The critical coupling of a finite-range well in three dimensions

(a) A particle in three dimensions has H = p² − λv, with ħ = 1, v = r for r < 1 and v = 0 beyond. Enclose the coupling λ₁ above which it has a negative level with angular momentum ℓ = 1.
(b) As in (a), with v = r² in place of r.
(c) As in (a), with v = r⁴ in place of r.

Bounds are rounded outwards (lower ones down, upper ones up), and β is rounded up. Gaps and percentages come from the rounded numbers as printed.

(a) Writing ψ = rYf(r), with Y a spherical harmonic, makes f a radial function in 5 dimensions, with ∇²f = f″ + 4f′/r and weight r⁴. At zero energy f ∝ 1/r³ outside, so f′(1) = −3f(1). Let G invert f ↦ −∇²f; here Grⁿ = ((n + 5)/3 − rⁿ⁺²)/((n + 2)(n + 5)). Then 1/λ₁ is the top eigenvalue of the positive Birman–Schwinger operator K = Gv. The trace of K is (Gv)(0) = 1/9, so λ₁ ≥ 9.

For f > 0 and g = Kf, −∇²g = vf, so Barta's inequality and the Rayleigh quotient of g give inf f/g ≤ λ₁ ≤ ∫vfg/∫vg². Integrals use ∫rⁿ = 1/(n + 5) with the weight.

With f = 1, vf = r and g = (1/18)h, where h = 2 − r³.
  (2 − r³)(f/g − 9) = 9r³ ≥ 0
  ∫vfh = 1/3 − 1/9 = 2/9
  ∫vh² = 2/3 − 4/9 + 1/12 = 11/36
So λ₁ ≥ 9 and λ₁ ≤ 18·(2/9)/(11/36) = 144/11 < 13.09091.

With f = 2 − r³, vf = 2r − r⁴ and g = (1/54)h, where h = 9 − 6r³ + r⁶.
  (3 − r³)²(f/g − 12) = 18r³ − 12r⁶ = r³(1 − r)(12 + 12r + 12r²) + 6r³ ≥ 0
  ∫vfh = 3 − 7/3 + 2/3 − 1/15 = 19/15
  ∫vh² = 27/2 − 12 + 9/2 − 4/5 + 1/18 = 473/90
So λ₁ ≥ 12 and λ₁ ≤ 54·(19/15)/(473/90) = 6156/473 < 13.01480.

With f = 9 − 6r³ + r⁶, vf = 9r − 6r⁴ + r⁷ and g = (1/108)h, where h = 76 − 54r³ + 12r⁶ − r⁹.
  (76 − 54r³ + 12r⁶ − r⁹)(f/g − 243/19) = 810r³/19 − 864r⁶/19 + 243r⁹/19 = r³(1 − r)[r(1 − r)(108/19 + 729r/19 + 486r²/19 + 243r³/19) + 27r + 621/19] + 189r³/19 ≥ 0
  ∫vfh = 114 − 314/3 + 127/3 − 9 + 1 − 1/21 = 916/21
  ∫vh² = 2888/3 − 912 + 395 − 1448/15 + 14 − 8/7 + 1/24 = 101369/280
So λ₁ ≥ 243/19 > 12.78947 and λ₁ ≤ 108·(916/21)/(101369/280) < 13.01227.

By the trace, K's other eigenvalues are at most 1/9 − 101369/1319040 ≤ 0.035 = β. This f has ∫vf² = 27/2 − 12 + 9/2 − 4/5 + 1/18 = 473/90, and Temple's inequality for K gives λ₁ ≥ (∫vfg − β∫vf²)/(∫vg² − β∫vfg) = (229/567 − 0.035·(473/90))/(101369/3265920 − 0.035·(229/567)) > 13.01192.

So 13.01192 ≤ λ₁ ≤ 13.01227, a gap of 0.0027% of λ₁ itself. Numerically (uncertified) λ₁ ≈ 13.012168. On the same scale the lower bounds 9.00000, 9.00000, 12.00000, 12.78947 and 13.01192 miss it by 31%, 31%, 7.8%, 1.7% and 0.0019%, and the upper bounds 13.09091, 13.01480 and 13.01227 by 0.61%, 0.020% and 0.00078%.

(b) The trace of K is (Gv)(0) = 1/12, so λ₁ ≥ 12.

With f = 1, vf = r² and g = (1/84)h, where h = 7 − 3r⁴.
  (7 − 3r⁴)(f/g − 12) = 36r⁴ ≥ 0
  ∫vfh = 1 − 3/11 = 8/11
  ∫vh² = 7 − 42/11 + 3/5 = 208/55
So λ₁ ≥ 12 and λ₁ ≤ 84·(8/11)/(208/55) = 210/13 < 16.1539.

With f = 7 − 3r⁴, vf = 7r² − 3r⁶ and g = (1/264)h, where h = 121 − 66r⁴ + 9r⁸.
  (11 − 3r⁴)²(f/g − 61/4) = 11/4 + 429r⁴/2 − 549r⁸/4 = r⁴(1 − r²)(549/4 + 549r²/4) + 309r⁴/4 + 11/4 ≥ 0
  ∫vfh = 121 − 75 + 87/5 − 27/19 = 5888/95
  ∫vh² = 14641/7 − 1452 + 2178/5 − 1188/19 + 81/23 = 15542272/15295
So λ₁ ≥ 61/4 = 15.25 and λ₁ ≤ 264·(5888/95)/(15542272/15295) = 122199/7589 < 16.1022.

By the trace, K's other eigenvalues are at most 1/12 − 7589/122199 ≤ 0.022 = β. This f has ∫vf² = 7 − 42/11 + 3/5 = 208/55, and Temple's inequality for K gives λ₁ ≥ (∫vfg − β∫vf²)/(∫vg² − β∫vfg) = (736/3135 − 0.022·(208/55))/(242848/16656255 − 0.022·(736/3135)) > 16.0985.

So 16.0985 ≤ λ₁ ≤ 16.1022, a gap of 0.023% of λ₁ itself. Numerically (uncertified) λ₁ ≈ 16.10095. On the same scale the lower bounds 12.0000, 12.0000, 15.2500 and 16.0985 miss it by 25%, 25%, 5.3% and 0.015%, and the upper bounds 16.1539 and 16.1022 by 0.33% and 0.0078%.

(c) The trace of K is (Gv)(0) = 1/18, so λ₁ ≥ 18.

With f = 1, vf = r⁴ and g = (1/54)h, where h = 3 − r⁶.
  (3 − r⁶)(f/g − 18) = 18r⁶ ≥ 0
  ∫vfh = 1/3 − 1/15 = 4/15
  ∫vh² = 1 − 2/5 + 1/21 = 68/105
So λ₁ ≥ 18 and λ₁ ≤ 54·(4/15)/(68/105) = 378/17 < 22.23530.

With f = 3 − r⁶, vf = 3r⁴ − r¹⁰ and g = (1/180)h, where h = 25 − 10r⁶ + r¹².
  (5 − r⁶)²(f/g − 108/5) = 36r⁶ − 108r¹²/5 = r⁶(1 − r²)(108/5 + 108r²/5 + 108r⁴/5) + 72r⁶/5 ≥ 0
  ∫vfh = 25/3 − 11/3 + 13/21 − 1/27 = 992/189
  ∫vh² = 625/9 − 100/3 + 50/7 − 20/27 + 1/33 = 88448/2079
So λ₁ ≥ 108/5 = 21.6 and λ₁ ≤ 180·(992/189)/(88448/2079) = 15345/691 < 22.20695.

By the trace, K's other eigenvalues are at most 1/18 − 691/15345 ≤ 0.011 = β. This f has ∫vf² = 1 − 2/5 + 1/21 = 68/105, and Temple's inequality for K gives λ₁ ≥ (∫vfg − β∫vf²)/(∫vg² − β∫vfg) = (248/8505 − 0.011·(68/105))/(5528/4209975 − 0.011·(248/8505)) > 22.20606.

So 22.20606 ≤ λ₁ ≤ 22.20695, a gap of 0.0040% of λ₁ itself. Numerically (uncertified) λ₁ ≈ 22.206610. On the same scale the lower bounds 18.00000, 18.00000, 21.60000 and 22.20606 miss it by 19%, 19%, 2.7% and 0.0025%, and the upper bounds 22.23530 and 22.20695 by 0.13% and 0.0015%.